The equation of state of the Hubbard model on a chain with triangles, four-rings and five sites per cell

Spin-½ electrons move on an infinite one-dimensional lattice with sites A, B, C, D and E in each cell. Each cell's bonds, with the far end's cell offset in brackets, are of four types:
  α: A–B
  β: A–D, B–D, D–A(1), D–B(1)
  γ: A–E, B–C
  δ: C–E
Coordination numbers are 4 for A, B and D, and 2 for C and E.

  H = −Σ_bonds t T_ij + Σ_sites U d_i,

with T_ij = Σ_σ (c†_iσ c_jσ + h.c.), n_i = n_i↑ + n_i↓ and d_i = n_i↑ n_i↓. Here t = 1 and U = 6. Let e(n) be the ground-state energy per site at n electrons per site. What do bounds on it prove about the chemical potential, the charge gap at n = 4/5 and phase separation?

Bounds are rounded outwards (lower ones down, upper ones up), and the lines' intercepts down. Percentages come from the printed numbers.

Lower bounds come from Anderson's argument. In a symmetry-averaged state equivalent terms have equal means, so one cell of H − μ Σ n_i has the same mean as any cluster operator h with the same total coefficient for each type of term. That mean is at least the lowest level of h over all particle numbers, or the sum of these if several clusters share h. The equivalent sites are A ~ B and C ~ E. The coefficients are optimized on the sites A0 B0 C0 E0 (I) and D0 A1 B1 D1 (II), and then on A0 B0 D0 A1 B1 C1 D1 E1, there with T_ij and S_i·S_j allowed on further pairs (S_i the spin at i), in 8 s a point. Sites are named by position, so B1 is site B of cell 1. Upper bounds are from matrix-product states of bond dimension up to 56. The gap between the two is given relative to the energy that the upper bound gains over uncorrelated sites, filled at random so as to minimize just the on-site terms.

At n = 4/5, with sites numbered from 1 as listed, the coefficients on four sites, at μ = 1.06, round to
  h on I = −0.91 T_12 − 2(T_14 + T_23)/2 − T_34 + 5.88(d_1 + d_2)/2 + 12(d_3 + d_4)/2 − 0.82(n_1 + n_2)/2 − 2.12(n_3 + n_4)/2.
  h on II = −0.09 T_23 − 4(T_12 + T_13 + T_24 + T_34)/4 + 6.12(d_2 + d_3)/2 + 6(d_1 + d_4)/2 − 1.3(n_2 + n_3)/2 − 1.06(n_1 + n_4)/2.
With 0, 1, 2, … electrons the lowest levels are about 0.00, −2.76, −4.81, −4.897, −4.898, −2.40, 0.53, 5.71, 12.00 on I; 0.00, −2.64, −4.773, −4.776, −4.776, −2.86, −0.91, 3.00, 7.40 on II. The proved minima give e ≥ [−4.8978 − 4.7757 + 1.06 × 4]/5 ≥ −1.087.

The table's other lower bounds, including all those on 8 sites, come from separate certificates that are not shown. Unless stated otherwise, what follows uses the better lower bound in each row. Each certificate holds at every density, as a line of slope μ below e(n).
n | lower bound, 4 sites | lower bound, 8 sites | upper bound | uncorrelated sites | gap | the better bound's line
1/5 | −0.696 | −0.673 | −0.627 | 0 | 7.3% | −0.064 − 3.048n
2/5 | −1.223 | −1.005 | −0.987 | 0 | 1.8% | −0.7 − 0.763n
3/5 | −1.288 | −1.074 | −1.022 | 0 | 5.1% | −1.173 + 0.165n
4/5 | −1.087 | −0.965 | −0.904 | 0 | 6.7% | −2.136 + 1.463n
1 | −0.814 | −0.544 | −0.507 | 0 | 7.3% | −3.444 + 2.9n
6/5 | 0.138 | 0.305 | 0.353 | 1.200 | 5.7% | −5.195 + 4.583n
7/5 | 1.313 | 1.394 | 1.445 | 2.400 | 5.3% | −8.237 + 6.879n
8/5 | 2.741 | 2.788 | 2.837 | 3.600 | 6.4% | −9.166 + 7.471n
9/5 | 4.333 | 4.349 | 4.372 | 4.800 | 5.4% | −10.051 + 8n
Exactly, e(0) = 0 and e(2) = 6.

Since e is convex, its slopes on either side of n lie between those of any chords to a lower and a higher density. The best chords give:
  n = 1/5: μ ≥ (−0.673 − 0)/0.2 ≥ −3.37 and μ ≤ (−0.987 + 0.673)/0.2 ≤ −1.57
  n = 2/5: μ ≥ (−1.005 + 0.627)/0.2 ≥ −1.89 and μ ≤ (−1.022 + 1.005)/0.2 ≤ −0.08
  n = 3/5: μ ≥ (−1.074 + 0.987)/0.2 ≥ −0.44 and μ ≤ (−0.904 + 1.074)/0.2 ≤ 0.85
  n = 4/5: μ ≥ (−0.965 + 1.022)/0.2 ≥ 0.28 and μ ≤ (−0.507 + 0.965)/0.2 ≤ 2.29
  n = 1: μ ≥ (−0.544 + 0.904)/0.2 ≥ 1.80 and μ ≤ (0.353 + 0.544)/0.2 ≤ 4.49
  n = 6/5: μ ≥ (0.305 + 0.507)/0.2 ≥ 4.06 and μ ≤ (1.445 − 0.305)/0.2 ≤ 5.70
  n = 7/5: μ ≥ (1.394 − 0.353)/0.2 ≥ 5.20 and μ ≤ (2.837 − 1.394)/0.2 ≤ 7.22
  n = 8/5: μ ≥ (2.788 − 1.445)/0.2 ≥ 6.71 and μ ≤ (4.372 − 2.788)/0.2 ≤ 7.92
  n = 9/5: μ ≥ (4.349 − 2.837)/0.2 ≥ 7.56 and μ ≤ (6 − 4.349)/0.2 ≤ 8.26
The charge gap at n = 4/5, the jump of the slope, is at most 2.29 − 0.28 = 2.01. Chords cannot show that it is positive.

If two densities coexist, e is linear between them. That rules out these pairs, and any that enclose them:
  0 and 2/5: mixed with weights 1/2 and 1/2, they have energy at least −0.503, but e(1/5) ≤ −0.627;
  1/5 and 3/5: mixed with weights 1/2 and 1/2, they have energy at least −0.874, but e(2/5) ≤ −0.987;
  2/5 and 4/5: mixed with weights 1/2 and 1/2, they have energy at least −0.985, but e(3/5) ≤ −1.022;
  3/5 and 1: mixed with weights 1/2 and 1/2, they have energy at least −0.809, but e(4/5) ≤ −0.904;
  4/5 and 6/5: mixed with weights 1/2 and 1/2, they have energy at least −0.330, but e(1) ≤ −0.507;
  1 and 7/5: mixed with weights 1/2 and 1/2, they have energy at least 0.425, but e(6/5) ≤ 0.353;
  6/5 and 8/5: mixed with weights 1/2 and 1/2, they have energy at least 1.546, but e(7/5) ≤ 1.445;
  7/5 and 9/5: mixed with weights 1/2 and 1/2, they have energy at least 2.871, but e(8/5) ≤ 2.837;
  8/5 and 2: mixed with weights 1/2 and 1/2, they have energy at least 4.394, but e(9/5) ≤ 4.372.

At a given μ the density minimizes e − μn. A line a + sn and a trial value Φ of e − μn then require a + (s − μ)n ≤ Φ.
  At μ = −1 the state with n = 2/5 reaches −0.587, so n ≥ (−0.587 + 0.064)/(−3.048 + 1) ≥ 0.25 and n ≤ (−0.587 + 0.700)/(−0.763 + 1) ≤ 0.48.
  At μ = 1.5 the state with n = 4/5 reaches −2.104, so n ≥ (−2.104 + 1.173)/(0.165 − 1.5) ≥ 0.69 and n ≤ (−2.104 + 3.444)/(2.9 − 1.5) ≤ 0.96.
  At μ = 3.5 the state with n = 1 reaches −4.007, so n ≥ (−4.007 + 3.444)/(2.9 − 3.5) ≥ 0.93 and n ≤ (−4.007 + 5.195)/(4.583 − 3.5) ≤ 1.10.
  At μ = 6 the state with n = 7/5 reaches −6.955, so n ≥ (−6.955 + 5.195)/(4.583 − 6) ≥ 1.24 and n ≤ (−6.955 + 8.237)/(6.879 − 6) ≤ 1.46.